Order of two Bloch levels at Γ in an oblique lattice with plane group p2

A particle in the infinite continuum has H = −∇² + V, with

V = 0.4 C₁ − 0.4 C₂
C₁ = cos x
C₂ = cos(x − y)

The coordinates are the phases bᵢ·r of the cell's reciprocal basis, so ∇² = ∂x² + 0.5∂x∂y + 1.5∂y², with energies in units of ħ²b₁²/2m. Reciprocal vectors G = (h, j) have integer entries, and |G|² = h² + 0.5hj + 1.5j².

At Bloch vector k = (0, 0), sector A is odd under (x, y) → (−x, −y). Sector B is even under (−x, −y). Bound their lowest levels, E_A and E_B, and Δ = E_B − E_A.

Bounds are rounded outwards (lower ones down, upper ones up). Percentages and bounds on Δ come from the printed numbers.

Term by term, V ≥ v = −(0.4×1 + 0.4×1) = −0.8.

Sector A has symmetrized waves of kinetic energy 1, 1.5, 2, …, of which seven are needed.

function | kinetic energy t | mean square
f₁ = sin x | 1 | 1/2
f₂ = sin y | 1.5 | 1/2
f₃ = sin(x − y) | 2 | 1/2
f₄ = sin(x + y) | 3 | 1/2
f₅ = sin 2x | 4 | 1/2
f₆ = sin(2x − y) | 4.5 | 1/2
f₇ = sin(x − 2y) | 6 | 1/2

C₁f₁ = (1/2) f₅
C₂f₁ = (1/2) f₂ + (1/2) f₆
Vf₁ = −0.2 f₂ + 0.2 f₅ − 0.2 f₆
C₁f₂ = −(1/2) f₃ + (1/2) f₄
C₂f₂ = (1/2) f₁ − (1/2) f₇
Vf₂ = −0.2 f₁ − 0.2 f₃ + 0.2 f₄ + 0.2 f₇

So f₁ has energy θ = 1, and squared couplings (after normalization) w₂ = 0.2² = 0.04, w₅ = 0.2² = 0.04 and w₆ = 0.2² = 0.04. Orthogonal to f₁ and f₂, H ≥ t + v ≥ 2 − 0.8 = 1.2. So E = 0.88 is a lower bound if the Schur complement of H − E on f₁ and f₂ is nonnegative. Each other function lowers that by at most the product of its couplings over t + v − E, which leaves 1/2 × [[a, b], [b, c]], with
a = 0.12 − 0.04/2.32 − 0.04/2.82 ≥ 0.0885
c = 0.62 − 0.04/0.32 − 0.04/1.32 − 0.04/4.32 ≥ 0.4554
b = −0.2
As a > 0 and ac ≥ b², E_A ≥ 0.88. From above, f₁ + u f₂ has energy (1 − 0.4 u + 1.5 u²)/(1 + u²), and u = 0.35 gives E_A ≤ 0.930.

Sector B starts at t = 0, 1, 1.5, …, of which six are needed.

function | t | mean square
g₁ = 1 | 0 | 1
g₂ = cos x | 1 | 1/2
g₃ = cos y | 1.5 | 1/2
g₄ = cos(x − y) | 2 | 1/2
g₅ = cos 2x | 4 | 1/2
g₆ = cos(2x − y) | 4.5 | 1/2

C₁g₁ = g₂
C₂g₁ = g₄
Vg₁ = 0.4 g₂ − 0.4 g₄
C₁g₂ = (1/2) g₁ + (1/2) g₅
C₂g₂ = (1/2) g₃ + (1/2) g₆
Vg₂ = 0.2 g₁ − 0.2 g₃ + 0.2 g₅ − 0.2 g₆

Here θ = 0, and w₂ = 0.4²/2 = 0.08 and w₄ = 0.4²/2 = 0.08. Keeping g₁ and g₂, with E = −0.136 below 1.5 − 0.8:
a = 0.136 − 0.08/1.336 ≥ 0.0761
c = 0.568 − 0.02/0.836 − 0.02/3.336 − 0.02/3.836 ≥ 0.5328
b = 0.2
As a > 0 and ac ≥ b², E_B ≥ −0.136. From above, g₁ + u g₂ has energy (0.4 u + 0.5 u²)/(1 + 0.5 u²), and u = −0.37 gives E_B ≤ −0.074.

So far −1.066 ≤ Δ ≤ −0.954, which already puts B lower. Now let P project on a sector's n functions of least kinetic energy, listed above or not. Ritz's upper bound ignores the rest. Schur's lower bound keeps the couplings to them, but lowers V to −0.8 among them. Aronszajn's lowers W = V + 0.8 ≥ 0 to WP(PWP)⁻¹PW, and also bounds the second level, which Temple's inequality needs.

sector | n | Ritz (upper) | Schur | Aronszajn | Temple | (upper − best lower)/splitting | time
A | 1 | 1.00 | 0.59 | 0.63 | −0.53 | 36% | 3 ms
A | 3 | 0.926 | 0.894 | 0.896 | 0.780 | 2.9% | 3 ms
A | 8 | 0.90155 | 0.90139 | 0.90140 | 0.89975 | 0.015% | 3 ms
A | 18 | 0.90141471 | 0.90141400 | 0.90141401 | 0.90139838 | 6.9×10⁻⁵% | 4 ms
B | 1 | 0.00 | −0.24 | −0.20 | −0.39 | 20% | 4 ms
B | 3 | −0.076 | −0.138 | −0.130 | −0.157 | 5.3% | 4 ms
B | 7 | −0.11552 | −0.11566 | −0.11565 | −0.11633 | 0.013% | 4 ms
B | 17 | −0.11564127 | −0.11564132 | −0.11564132 | −0.11564188 | 4.9×10⁻⁶% | 4 ms

Hence −1.01705603 ≤ Δ ≤ −1.01705528, and B is lower. Among all the levels at this k (uncertified), E_A is band 2 and E_B is band 1.

First-order perturbation theory gives Δ = −1. Second order gives 1 − 0.04/0.5 − 0.04/3 − 0.04/3.5 ≈ 0.8952 for A, which is provably too low, by about 0.61% of |Δ|. For B it gives 0 − 0.08/1 − 0.08/2 ≈ −0.1200, which is provably too low, by about 0.43% of |Δ|.

Against E_A ≈ 0.9014140 (from a more precise calculation), at n = 8 the Ritz value, 0.9015421, is 0.0001281 too high and the Schur bound, 0.9013995, is 0.0000145 too low. The omitted part of the state has mean kinetic energy 8.6 and mean potential −0.03 (uncertified), where the bound assumes −0.8. Giving every omitted function the least of their kinetic energies, 6.5, makes the Schur bound 0.9013312, which multiplies its error by 5.7.